Temple and Schur bounds for Fe₄ as a sulfide-bridged chain

Sites 1, 4 are Fe²⁺ (s = 2); sites 2, 3 are Fe³⁺ (s = 5/2). H = Σ J Sᵢ·Sⱼ over 3 bonds (model values, cm⁻¹):
J = 200 on 1–2, 2–3
J = 170 on 3–4
Bound E(S), the lowest energy of total spin S, and find the ground state's spin.

Bounds are rounded outwards (lower ones down, upper ones up), and the squared elements w and the terms of Schur's sum are rounded up. Errors and differences come from the printed numbers.

With S(…) summing spins, H is H₀ = 200 S(1,3)·S₂ plus V = 170 S₃·S₄. If S(1,3) and S(1,2,3) have spins a and b, H₀ has Kambe's levels ε = −100 a(a+1) + 100 b(b+1) − 875. Also 170 S₃·S₄ ≥ −170×2×(5/2 + 1) = −1190.

By Weyl, a sector's nth level is at least its nth ε − 1190; ρ is this bound for n = 2. Its first Kambe state has ⟨H⟩ = η ≥ E, where each bond of V adds J × projection factors × the dot product of the groups it joins. V's squared elements w to other states follow from 6j symbols, and only nonzero ones are listed. Temple gives E ≥ η − Σw/(ρ − η) if η < ρ. The Schur complement gives E ≥ L if L < ρ and Σ w/(ε − 1190 − L) ≤ η − L.

S = 0, 5 multiplets: (a, b) = (9/2, 2) at ε = −2750, (7/2, 2) at −1850, (5/2, 2) at −1150, (3/2, 2) at −650, …
  η = −2750 + 170×(55/54)×(−6) = −34100/9, between −3788.89 and −3788.88, and ρ = −3040.
  To (7/2, 2) at −1850: w = 170²×125/81 < 44599
  Temple: E ≥ −3788.89 − 44599/748.88 ≥ −3848.5.
  Schur: L = −3844.4 works, as 44599/804.4 ≤ 55.45 ≤ 55.51.

S = 1, 13 multiplets: (a, b) = (9/2, 2) at ε = −2750, (7/2, 1) at −2250, (9/2, 3) at −2150, (7/2, 2) at −1850, …
  η = −2750 + 170×(55/54)×(−5) = −97625/27, between −3615.75 and −3615.74, and ρ = −3440.
  To (7/2, 1) at −2250: w = 170²×5/4 = 36125
  To (9/2, 3) at −2150: w = 170²×1375/1458 < 27255
  To (7/2, 2) at −1850: w = 170²×3125/2916 < 30972
  To (7/2, 3) at −1250: w = 170²×10/729 < 396.5
  Temple: E ≥ −3615.75 − 94748.5/175.74 ≥ −4154.9, worse than Weyl's −3940.
  Schur: L = −3811.4 works, as 36125/371.4 + 27255/471.4 + 30972/771.4 + 396.5/1371.4 ≤ 97.27 + 57.82 + 40.16 + 0.29 = 195.54 ≤ 195.65.

S = 2, 18 multiplets: (a, b) = (9/2, 2) at ε = −2750, (7/2, 1) at −2250, (9/2, 3) at −2150, (7/2, 2) at −1850, …
  η = −2750 + 170×(55/54)×(−3) = −29425/9, between −3269.45 and −3269.44, and ρ = −3440.
  To (7/2, 1) at −2250: w = 170²×35/12 < 84292
  To (9/2, 3) at −2150: w = 170²×1375/567 < 70084
  To (7/2, 2) at −1850: w = 170²×125/324 < 11150
  To (7/2, 3) at −1250: w = 170²×20/567 < 1020
  Temple fails, as η ≥ ρ.
  Schur: L = −3741 works, as 84292/301 + 70084/401 + 11150/701 + 1020/1301 ≤ 280.04 + 174.78 + 15.91 + 0.79 = 471.52 ≤ 471.55.

S = 3, 20 multiplets: (a, b) = (9/2, 2) at ε = −2750, (7/2, 1) at −2250, (9/2, 3) at −2150, (7/2, 2) at −1850, …
  η = −2750 + 0 = −2750, and ρ = −3440.
  To (7/2, 1) at −2250: w = 170²×10/3 < 96334
  To (9/2, 3) at −2150: w = 170²×1375/378 < 105126
  To (7/2, 3) at −1250: w = 170²×10/189 < 1530
  Temple fails, as η ≥ ρ.
  Schur: L = −3628.2 works, as 96334/188.2 + 105126/288.2 + 1530/1188.2 ≤ 511.88 + 364.77 + 1.29 = 877.94 ≤ 878.2.

Diagonalization certifies −3824.236 ≤ E(0) ≤ −3824.235. Errors from that upper end, relative to η − E ≈ −3788.88 + 3824.235 = 35.355, with Schur and Ritz keeping the lowest Kambe states exactly:
  Weyl: ≥ −3940 (327%)
  Temple: ≥ −3848.5 (69%)
  1 state: ≥ −3844.4 (57%), ≤ −3788.88 (100%)
  2 states: ≥ −3825.16 (2.6%), ≤ −3822.5 (4.9%)
  3 states: ≥ −3824.270 (0.099%), ≤ −3824.174 (0.17%)
  4 states: ≥ −3824.237 (<0.01%), ≤ −3824.233 (<0.01%)
Second-order perturbation theory, −3788.88 − 44599/900 ≈ −3838.4, is too low by 40% of η − E.

For other spins Weyl gives E(4) ≥ −3940 from (9/2, 2), E(5) ≥ −3340 from (9/2, 3), E(6) ≥ −2540 from (9/2, 4), and no less for the rest. Schur improves that to E(4) ≥ −3414.8. So S = 0 is lowest, by between −3811.4 + 3824.235 = 12.835 and −3615.74 + 3824.236 = 208.496 cm⁻¹.